Two electrons in BH₆⁹⁺, with neighbouring nuclei 0.4 bohr apart

Nuclei of charges 5, 1, 1, 1, 1, 1 and 1 are fixed with the last six 0.4 bohr from the first, along ±x, ±y and ±z. In atomic units and in the continuum, an electron has h = −∇²/2 − Σ Zₖ/rₖ. Bound the lowest level E of H = h₁ + h₂ + 1/r₁₂.

Final and intermediate bounds are rounded outwards (lower ones down, upper ones up). Gaps come from the printed bounds.

1. The united atom. Sharing the kinetic energy and the repulsion as 5/11, 1/11, 1/11, 1/11, 1/11, 1/11, 1/11 makes H an average of ions of charge 11. Their bare ground state has ⟨r₁₂⟩ = 35/176, so Bazley's projection gives E ≥ −121 + min(176/35, 363/8) = −4059/35 ≥ −115.98.

2. The two lowest levels e₁ and e₂ of h. With K = (κ² − ∇²)/2, each 1/rₖ is K/κ on e^(−κrₖ) and at most K/(2κ) on its K-orthogonal complement (Coulomb Sturmians). In K's inner product their normalized overlap is S = (1 + κd)e^(−κd) at distance d. So h's nth level is at least −κ²/2 if Σ Zₖ + λₙ ≤ 2κ, where λₙ is the nth largest eigenvalue of SₖₗZₗ.
At κ = 8.11, S is at most 0.1656 (d = 0.4), 0.0569 (d = 0.4√2) and 0.0114 (d = 0.8), and λ₁ is at most the largest row sum with the weights 1, 0.21, 0.21, 0.21, 0.21, 0.21, 0.21:
nucleus 1: 5 + 1.26·0.1656 ≤ 5.209
nuclei 2, 3, 4, 5, 6 and 7: 1 + (5·0.1656 + 0.84·0.0569 + 0.21·0.0114)/0.21 ≤ 5.182
As 11 + 5.209 ≤ 2·8.11, e₁ ≥ −8.11²/2 ≥ −32.89.
At κ = 6.29, S, rounded up by less than 0.001, is 0.285, 0.130 and 0.040, and by interlacing λ₂ is at most the largest absolute row sum after removing nucleus 1:
nuclei 2, 3, 4, 5, 6 and 7: 1 + 4·0.130 + 0.040 = 1.56
As 11 + 1.56 ≤ 2·6.29, e₂ ≥ −19.79. Without repulsion, E ≥ −2·32.89 = −65.78.

3. Projecting on the unknown orbital. With Δ = e₂ − e₁, the dipole sum rule limits each coordinate's variance in h's ground state to 1/(2Δ), so ⟨r₁₂⟩ ≤ √(3/Δ) for two electrons in it. Bazley's bound 2e₁ + min(√(Δ/3), Δ) rises with both levels, so their lower bounds may stand in.
E ≥ −2·32.89 + min(√(13.1/3), 13.1) ≥ −63.70.

4. A trial state. Put both electrons in e^(−s) at nucleus 1, with s = 5.2r. Its kinetic energy is (1/2)·5.2², its self-repulsion is (5/8)·5.2, and its potential is 5.2·v(s), with v = 1/s − (1/s + 1)e^(−2s).
Charge 5 at the centre: v = 1.
Charge 6 at distance 0.4: s = 2.08 and v ≥ 0.45765.
So E ≤ 5.2² − 10.4·(5 + 6·0.45765) + (5/8)·5.2 ≤ −50.26.

Result: −63.70 ≤ E ≤ −50.26. Relative to the trial state's total binding, 50.26, the gaps are 131% (united atom), 30.9% (no repulsion) and 26.7% (sum rule). A Gaussian basis gives e₁ ≈ −26.89 and e₂ ≈ −12.74 (uncertified), with which step 3 would give −51.61.

Second case. Nuclei of charges 5, 1, 1, 1, 1, 1 and 1 are fixed with the last six 0.8 bohr from the first, along ±x, ±y and ±z.

1. The united atom. As in the last case.

2. The two lowest levels e₁ and e₂ of h.
At κ = 8.03, S is at most 0.0121 (d = 0.8), 0.0012 (d = 0.8√2) and 0.0001 (d = 1.6), and λ₁ is at most the largest row sum with the weights 1, 0.015, 0.015, 0.015, 0.015, 0.015, 0.015:
nucleus 1: 5 + 0.09·0.0121 ≤ 5.002
nuclei 2, 3, 4, 5, 6 and 7: 1 + (5·0.0121 + 0.06·0.0012 + 0.015·0.0001)/0.015 ≤ 5.039
As 11 + 5.039 ≤ 2·8.03, e₁ ≥ −8.03²/2 ≥ −32.25.
At κ = 6.02, S, rounded up by less than 0.001, is 0.048, 0.009 and 0.001, and by interlacing λ₂ is at most the largest absolute row sum after removing nucleus 1:
nuclei 2, 3, 4, 5, 6 and 7: 1 + 4·0.009 + 0.001 = 1.037
As 11 + 1.037 ≤ 2·6.02, e₂ ≥ −18.13. Without repulsion, E ≥ −2·32.25 = −64.5.

3. Projecting on the unknown orbital.
E ≥ −2·32.25 + min(√(14.12/3), 14.12) ≥ −62.34.

4. A trial state. Put both electrons in e^(−s) at nucleus 1, with s = 4.7r. Its kinetic energy is (1/2)·4.7², its self-repulsion is (5/8)·4.7, and its potential is 4.7·v(s), with v = 1/s − (1/s + 1)e^(−2s).
Charge 5 at the centre: v = 1.
Charge 6 at distance 0.8: s = 3.76 and v ≥ 0.26527.
So E ≤ 4.7² − 9.4·(5 + 6·0.26527) + (5/8)·4.7 ≤ −36.93.

Result: −62.34 ≤ E ≤ −36.93. Relative to the trial state's total binding, 36.93, the gaps are 214% (united atom), 74.7% (no repulsion) and 68.8% (sum rule). A Gaussian basis gives e₁ ≈ −19.99 and e₂ ≈ −9.77 (uncertified), with which step 3 would give −38.13.